Temple's bound for H₇⁶⁺ as a piece of the face-centred cubic lattice

Nuclei 1–7, each of charge 1, are fixed at (0,0,1), (0,1,0), (0,2,1), (1,0,0), (1,2,0), (2,1,0) and (2,2,1), in units of 1.5/√2. An electron in ℝ³, at distances r₁, …, r₇ from them, has H = −½Δ − 1/r₁ − … − 1/r₇ in atomic units. We enclose its ground energy E from a trial function's mean ⟨H⟩ and variance σ².

Bounds are rounded outwards (lower ones down, upper ones up), and gaps come from the printed numbers. Each basis's ⟨H⟩ and Eckart's numerator are rounded up, and ρ and Eckart's denominator down.

The point group Cs makes the sites within {1,7}, {2,5} and {4,6} equivalent. The distances, which the sums use unrounded, are
site | to 1 | to 2 | to 3 | to 4 | to 5 | to 6 | to 7 | others' charge/distance, summed | ⟨H⟩ in its 1s orbital
1 | 0 | 1.5 | 2.12 | 1.5 | 2.60 | 2.60 | 3 | 2.91 | −3.20
2 | 1.5 | 0 | 1.5 | 1.5 | 1.5 | 2.12 | 2.60 | 3.52 | −3.66
3 | 2.12 | 1.5 | 0 | 2.60 | 1.5 | 2.60 | 2.12 | 3.05 | −3.32
4 | 1.5 | 1.5 | 2.60 | 0 | 2.12 | 1.5 | 2.60 | 3.24 | −3.46

The ground state has no node, so the group leaves it unchanged, and all trial functions below are invariant too. If ρ is at most the next level of that symmetry, then ⟨(H−E)(H−ρ)⟩ ≥ 0, so E ≥ ⟨H⟩ − σ²/(ρ − ⟨H⟩) once ⟨H⟩ < ρ. Birman–Schwinger with N Sturmian shells on each of the 7 sites and a bounded tail certifies these floors under the first three such levels:
N | lowest | second | third | time
2 | −5.07 | −4.66 | −4.48 | 20 ms
4 | −4.40 | −3.50 | −3.12 | 30 ms
6 | −4.37 | −3.44 | −3.05 | 0.1 s
8 | −4.36 | −3.43 | −3.04 | 0.5 s
10 | −4.355 | −3.420 | −3.037 | 2.5 s
So take ρ = −3.42.

As a first trial function u, add up
3e^(−1.5rᵢ²) for i = 1,7;
e^(−0.2rᵢ²) + 10e^(−1.5rᵢ²) for i = 2,5;
5e^(−1.5r₃²);
6e^(−1.5rᵢ²) for i = 4,6.
With T = −½Δ and V = T − H, normalized u has ⟨T⟩ = 0.895, ⟨V⟩ = 5.049, ‖Tu‖² = 2.40, 2⟨Tu,Vu⟩ = 11.36 and ⟨V²⟩ = 27.57. So ⟨H⟩ is in [−4.154, −4.153] and σ² = ‖Hu‖² − ⟨H⟩² ≈ 2.40 − 11.36 + 27.57 − 17.25, from unrounded integrals, is at most 1.36, which gives E ≥ −4.154 − 1.36/0.733 ≥ −6.01.

Now give each site Gaussians with exponents 0.04×2.5ʲ, j = 0–31 for s, 1–10 for p, 1–6 for d and 2–4 for f, and keep their combinations of that symmetry; the interval integrals take 17 s. Temple uses the Ritz vector, and Lehmann's bound is Temple's maximized over the basis, which grows in j or in angular momentum, whichever gives the smaller σ². The split is the percentage of σ² within 0.1 of a site, from 0.1 to 1, and beyond 1 (uncertified).
basis | size | ⟨H⟩ | σ² ≤ | split | Temple | Lehmann | its gap/(−E)
s, j≤3 | 16 | −4.208 | 1.04 | 33/51/16 | −5.53 | −5.46 | 29%
s, j≤6 | 28 | −4.257 | 0.628 | 53/32/15 | −5.01 | −4.95 | 16%
s, j≤10 | 44 | −4.259 | 0.327 | 22/49/29 | −4.65 | −4.62 | 8.3%
sp, j≤10 | 154 | −4.3491 | 0.0804 | 81/10/9 | −4.436 | −4.432 | 1.9%
sp, j≤15 | 174 | −4.3491 | 0.0221 | 31/37/32 | −4.373 | −4.371 | 0.50%
spd, j≤15 | 282 | −4.35185 | 0.00707 | 96/3/1 | −4.3595 | −4.3593 | 0.17%
spd, j≤20 | 302 | −4.351857 | 0.00102 | 69/23/8 | −4.35296 | −4.35284 | 0.023%
spd, j≤25 | 322 | −4.351857 | 0.000413 | 23/56/21 | −4.35231 | −4.35219 | 0.0077%
spdf, j≤25 | 397 | −4.351872 | 0.000137 | 57/30/13 | −4.35202 | −4.35201 | 0.0032%
spdf, j≤31 | 421 | −4.3518728 | 7.11×10⁻⁵ | 17/57/26 | −4.351950 | −4.351934 | 0.0014%
In the last row Temple's bound is 7.11×10⁻⁵/0.932 ≈ 7.6×10⁻⁵ under ⟨H⟩, and beats the Sturmian floor −4.355.

Raising the top exponent from 37253 to 3.6×10⁶ divides σ² by 6.9 and lifts Temple's bound by 0.0065, while the unrounded ⟨H⟩ moves by 7×10⁻⁹. A missing cusp costs variance in proportion to (charge × ψ)² at the site. The best ψ has |ψ| = 0.19 at {1,7}, |ψ| = 0.45 at {2,5}, |ψ| = 0.25 at {3} and |ψ| = 0.31 at {4,6}, which, counting every site, predicts shares of 10%, 55%, 9% and 26%; within 0.1 of the sites, the row spd, j≤15 has 10%, 56%, 8% and 26% (rounded to total 100%).

Leaving out some of the 421 functions moves the two unrounded bounds as follows:
left out | ⟨H⟩ rises by | Lehmann falls by
j>10 | 6.3×10⁻⁶ | 0.067
exponents up to 0.1 | 2.1×10⁻⁷ | 2.7×10⁻⁶
p | 0.0023 | 0.024
d | 0.0016 | 0.0069
f | 1.5×10⁻⁵ | 0.00019
those on {1,7} | 0.0033 | 0.025
those on {2,5} | 0.022 | 0.043
those on {3} | 0.0027 | 0.0018
those on {4,6} | 0.0093 | 0.0058

The second level's floor from N = 2, −4.66, is under E itself and can't serve as ρ. With ρ = −3.5 from N = 4, Temple's last gap would be 8.3×10⁻⁵ in place of 7.6×10⁻⁵. Ignoring symmetry, ρ couldn't exceed the first excited level, about −3.553 (uncertified), which would widen the gap at least 1.1-fold. Lehmann's method with two levels under ρ = −3.04 gives E ≥ −4.351916. Its floor for the second level of this symmetry, with the second Ritz value, puts that level in [−3.41570, −3.41552], which is [0.93617, 0.93640] above E. By Eckart's inequality, at most (⟨H⟩ − E)/(ρ − E) ≤ 4.4×10⁻⁵/0.931 ≤ 4.8×10⁻⁵ of the last Ritz vector's squared norm lies outside the true state. Altogether −4.351916 ≤ E ≤ −4.3518728.